Certified correlations of a spin-½ Heisenberg strip with four sites, two triangles and two squares per cell

Each cell n ∈ ℤ has spins aₙ, bₙ, cₙ and dₙ of length ½ (ħ = 1), and

H = Σₙ [aₙ·bₙ − 0.5 (aₙ·cₙ + aₙ·dₙ + bₙ·cₙ + bₙ·dₙ + cₙ·aₙ₊₁ + dₙ·aₙ₊₁)].

Bound the mean of O = bₙ·cₙ, averaged over n, in every ground state, and then other correlations.

Bounds, including those on probabilities, are rounded outwards (lower ones down, upper ones up). Widths and probabilities come from the printed bounds.

The spectrum of O runs from −0.75 to 0.25. A matrix-product state of bond dimension χ = 32 has energy at most U = −0.877304 per cell. A ground state of H is a trial state for H + tΣₙO, so if that operator's energy is at least L(t), then t⟨O⟩ ≥ L(t) − U.

For t = 0.25, that operator is the sum of the translates of

K = a₂·b₂ − 0.5 a₂·c₂ − 0.5 a₂·d₂ − 0.25 b₂·c₂ − 0.5 b₂·d₂ − 0.5 c₁·a₂ − 0.5 d₁·a₂.

The sectors of K begin at −0.792 for total spin 0, −0.865 for 1, −0.894 for 2 and −0.4375 for 3. So ⟨O⟩ ≥ (−0.894 + 0.877304)/0.25 ≥ −0.067.

For t = −0.25, take

K = a₂·b₂ − 0.5 a₂·c₂ − 0.5 a₂·d₂ − 0.75 b₂·c₂ − 0.5 b₂·d₂ − 0.5 c₁·a₂ − 0.5 d₁·a₂.

The sectors of K begin at −0.853 for total spin 0, −0.881 for 1, −(7 + 2√13)/16 ≈ −0.8882 for 2 and −0.5625 for 3. So ⟨O⟩ ≤ (−0.889 + 0.877304)/(−0.25) ≤ 0.047.

Averaged over translations, any state's density matrix on the consecutive sites a₁, b₁, c₁, d₁, a₂, b₂, c₂, d₂, a₃, b₃, c₃ (written a₁…c₃) has equal marginals on its first and last seven spins. Minimizing the energy over all such matrices, at round values of t picked with hindsight from the optimization below, gives:

t | L(t) | ⟨O⟩
−0.05 | −0.8775 | ≤ 0.004
−0.02 | −0.87730 | ≤ −0.0002
−0.01 | −0.87732 | ≤ 0.002
0.01 | −0.87746 | ≥ −0.016
0.02 | −0.87759 | ≥ −0.015
0.05 | −0.8782 | ≥ −0.018

With t optimized for each side, and shown rounded, the interval closes as follows. Each row rests on separate certificates, which are not printed. Widths are fractions of the operator's spectral range.

best cluster tried of each length, by L(0) | L(0) | best t (lower, upper) | ⟨O⟩ | width | time
a₁…a₂ | −1.00001 | 0.81, −1.83 | −0.284 to 0.200 | 48% | 0.05 s
c₁…d₂ | −0.8798 | 0.11, −0.126 | −0.048 to 0.034 | 8.2% | 0.1 s
b₁…d₂ | −0.8798 | 0.11, −0.126 | −0.048 to 0.034 | 8.2% | 0.1 s
a₁…d₂ | −0.87822 | 0.071, −0.075 | −0.032 to 0.018 | 5.0% | 0.2 s
a₁…a₃ | −0.87768 | 0.046, −0.047 | −0.024 to 0.009 | 3.3% | 0.5 s
a₁…b₃ | −0.87753 | 0.036, −0.037 | −0.020 to 0.005 | 2.5% | 2 s
a₁…c₃ | −0.877370 | 0.020, −0.020 | −0.014 to −0.0005 (valid, but perhaps not optimal) | 1.4% | 8 s

Without any U, a₁…c₃ allows −0.75 to 0.25; with U = −0.62499 (χ = 1), −0.465 to 0.25; with U = −0.8713 (χ = 2), −0.074 to 0.054; with U = −0.87719 (χ = 4), −0.019 to 0.004.

The same method bounds other means. The last two columns, from the density matrix that gives L(0) and from the trial state, are uncertified.

operator | spectral range | proved on a₁…c₃ | width | at L(0) | trial state
aₙ·bₙ | 1 | −0.630 to −0.618 | 1.2% | −0.624 | −0.625
aₙ·cₙ | 1 | 0.059 to 0.071 | 1.2% | 0.065 | 0.065
bₙ·cₙ | 1 | −0.014 to −0.0005 (valid, but perhaps not optimal) | 1.4% | −0.007 | −0.007
cₙ·aₙ₊₁ | 1 | 0.1914 to 0.1989 | 0.75% | 0.1952 | 0.1950
cₙ·dₙ | 1 | 0.24922 to 0.25 | 0.078% | 0.24993 | 0.25000
dₙ·bₙ₊₁ | 1 | −0.252 to −0.234 | 1.8% | −0.243 | −0.243
bₙ·aₙ₊₁ | 1 | −0.014 to −0.0009 | 1.3% | −0.007 | −0.008
dₙ·cₙ₊₁ | 1 | 0.189 to 0.201 | 1.2% | 0.194 | 0.194
aₙ·aₙ₊₁ | 1 | 0.034 to 0.047 | 1.3% | 0.040 | 0.040

These averages over n have consequences. The spins aₙ and bₙ are entangled for at least some n, as −0.618 < −0.25, the limit for separable states, and form a singlet with mean probability 86.8 to 88.0%. The term −0.5 bₙ·cₙ has a positive mean energy, at least 0.00025.